Testing whether energies add for a hindered plane rotor

(a) A plane rotor has H = −d²/dθ² + V with V = −cos θ + cos 2θ, on 2π-periodic functions and in units of its rotational constant. E₀ is its lowest energy. The ground state has no node, so work among states even in θ. With c = cos θ ∈ [−1, 1], V = 2c² − c − 1. Let e₁ and e₂ be the corresponding energies with V replaced by V₁ = 2c² and by V₂ = −c − 1. Prove or refute the claim E₀ ≥ e₁ + e₂.
(b) As in (a), with V = −9 cos θ + cos 2θ (which becomes 2c² − 9c − 1) and V₂ = −9c − 1.

Bounds are rounded outwards (lower ones down, upper ones up). Percentages and bounds on e₁ + e₂ come from the rounded numbers as printed.

(a) Adding the two Hamiltonians counts the kinetic energy twice, so the claim is not automatic. For real W(θ), integrating ‖ψ′ + Wψ‖² by parts gives H = A†A + U, with A = d/dθ + W and U = V + W′ − W². As A†A ≥ 0, H ≥ inf U, and a number lies under U if the difference can be written with no negative term.

For V₁. Take ψ = 1 − c²/3, so that ψ′ = (2c/3) sin θ. Averaging over the normalized measure, ⟨cⁿ⁺²⟩/⟨cⁿ⟩ = (n + 1)/(n + 2) and odd moments vanish, so ⟨c²⟩ = 1/2, ⟨c⁴⟩ = 3/8 and ⟨c⁶⟩ = 5/16. Then
  norm = ⟨c⁴/9 − 2c²/3 + 1⟩ = 1/24 − 1/3 + 1 = 17/24
  kinetic = ⟨−4c⁴/9 + 4c²/9⟩ = −1/6 + 2/9 = 1/18
  potential = ⟨2c⁶/9 − 4c⁴/3 + 2c²⟩ = 5/72 − 1/2 + 1 = 41/72
and e₁ ≤ (1/18 + 41/72)/(17/24) = 15/17 < 0.883.

For V₂. Take ψ = 1 + 2c/3, so that ψ′ = −(2/3) sin θ. Averaging over the normalized measure, ⟨cⁿ⁺²⟩/⟨cⁿ⟩ = (n + 1)/(n + 2) and odd moments vanish, so ⟨c²⟩ = 1/2. Then
  norm = ⟨4c²/9 + 4c/3 + 1⟩ = 2/9 + 1 = 11/9
  kinetic = ⟨−4c²/9 + 4/9⟩ = −2/9 + 4/9 = 2/9
  potential = ⟨−4c³/9 − 16c²/9 − 7c/3 − 1⟩ = −8/9 − 1 = −17/9
and e₂ ≤ (2/9 − 17/9)/(11/9) = −15/11 < −1.363.

For V. With W = (bc + a) sin θ, U = b²c⁴ + 2abc³ + (a² − b² + 2b + 2)c² + (−2ab + a − 1)c − a² − b − 1, and inf U is largest near a = 0.437 and b = −0.805. For W = (5/12 − 3c/4) sin θ,
  W′ = −3c²/2 + 5c/12 + 3/4 and W² = −9c⁴/16 + 5c³/8 + 7c²/18 − 5c/8 + 25/144
  U = 9c⁴/16 − 5c³/8 + c²/9 + c/24 − 61/144
  U + 7/16 = 9c⁴/16 − 5c³/8 + c²/9 + c/24 + 1/72 = (9/16)(c² − 5c/9 − 1/12)² + (1/32)(c − 1/6)² + 7/768 ≥ 0
so E₀ ≥ −7/16 > −0.438.

So e₁ + e₂ ≤ −0.480 < −0.438 ≤ E₀, and the claim is true here. Numerically (uncertified) e₁ ≈ 0.8782, e₂ ≈ −1.3785 and E₀ ≈ −0.3409, so the sum is off by 20% of the zero-point energy (0.784).

(b) For V₁. Take ψ = 1 − c²/3, so that ψ′ = (2c/3) sin θ. Averaging over the normalized measure, ⟨cⁿ⁺²⟩/⟨cⁿ⟩ = (n + 1)/(n + 2) and odd moments vanish, so ⟨c²⟩ = 1/2, ⟨c⁴⟩ = 3/8 and ⟨c⁶⟩ = 5/16. Then
  norm = ⟨c⁴/9 − 2c²/3 + 1⟩ = 1/24 − 1/3 + 1 = 17/24
  kinetic = ⟨−4c⁴/9 + 4c²/9⟩ = −1/6 + 2/9 = 1/18
  potential = ⟨2c⁶/9 − 4c⁴/3 + 2c²⟩ = 5/72 − 1/2 + 1 = 41/72
and e₁ ≤ (1/18 + 41/72)/(17/24) = 15/17 < 0.89.

For V₂. Take ψ = 1 + 4c + 3c², so that ψ′ = (−6c − 4) sin θ. Averaging over the normalized measure, ⟨cⁿ⁺²⟩/⟨cⁿ⟩ = (n + 1)/(n + 2) and odd moments vanish, so ⟨c²⟩ = 1/2 and ⟨c⁴⟩ = 3/8. Then
  norm = ⟨9c⁴ + 24c³ + 22c² + 8c + 1⟩ = 27/8 + 11 + 1 = 123/8
  kinetic = ⟨−36c⁴ − 48c³ + 20c² + 48c + 16⟩ = −27/2 + 10 + 16 = 25/2
  potential = ⟨−81c⁵ − 225c⁴ − 222c³ − 94c² − 17c − 1⟩ = −675/8 − 47 − 1 = −1059/8
and e₂ ≤ (25/2 − 1059/8)/(123/8) = −959/123 < −7.79.

For V. With W = a sin θ, U = (a² + 2)c² + (a − 9)c − a² − 1, and inf U is largest near a = 1.54. For W = (3/2) sin θ,
  W′ = 3c/2 and W² = 9/4 − 9c²/4
  U = 17c²/4 − 15c/2 − 13/4
  U + 223/34 = 17c²/4 − 15c/2 + 225/68 = (17/4)(c − 15/17)² ≥ 0
so E₀ ≥ −223/34 > −6.56.

So e₁ + e₂ ≤ −6.90 < −6.56 ≤ E₀, and the claim is true here. Numerically (uncertified) e₁ ≈ 0.878, e₂ ≈ −7.943 and E₀ ≈ −6.364, so the sum is off by 43% of the zero-point energy (1.64).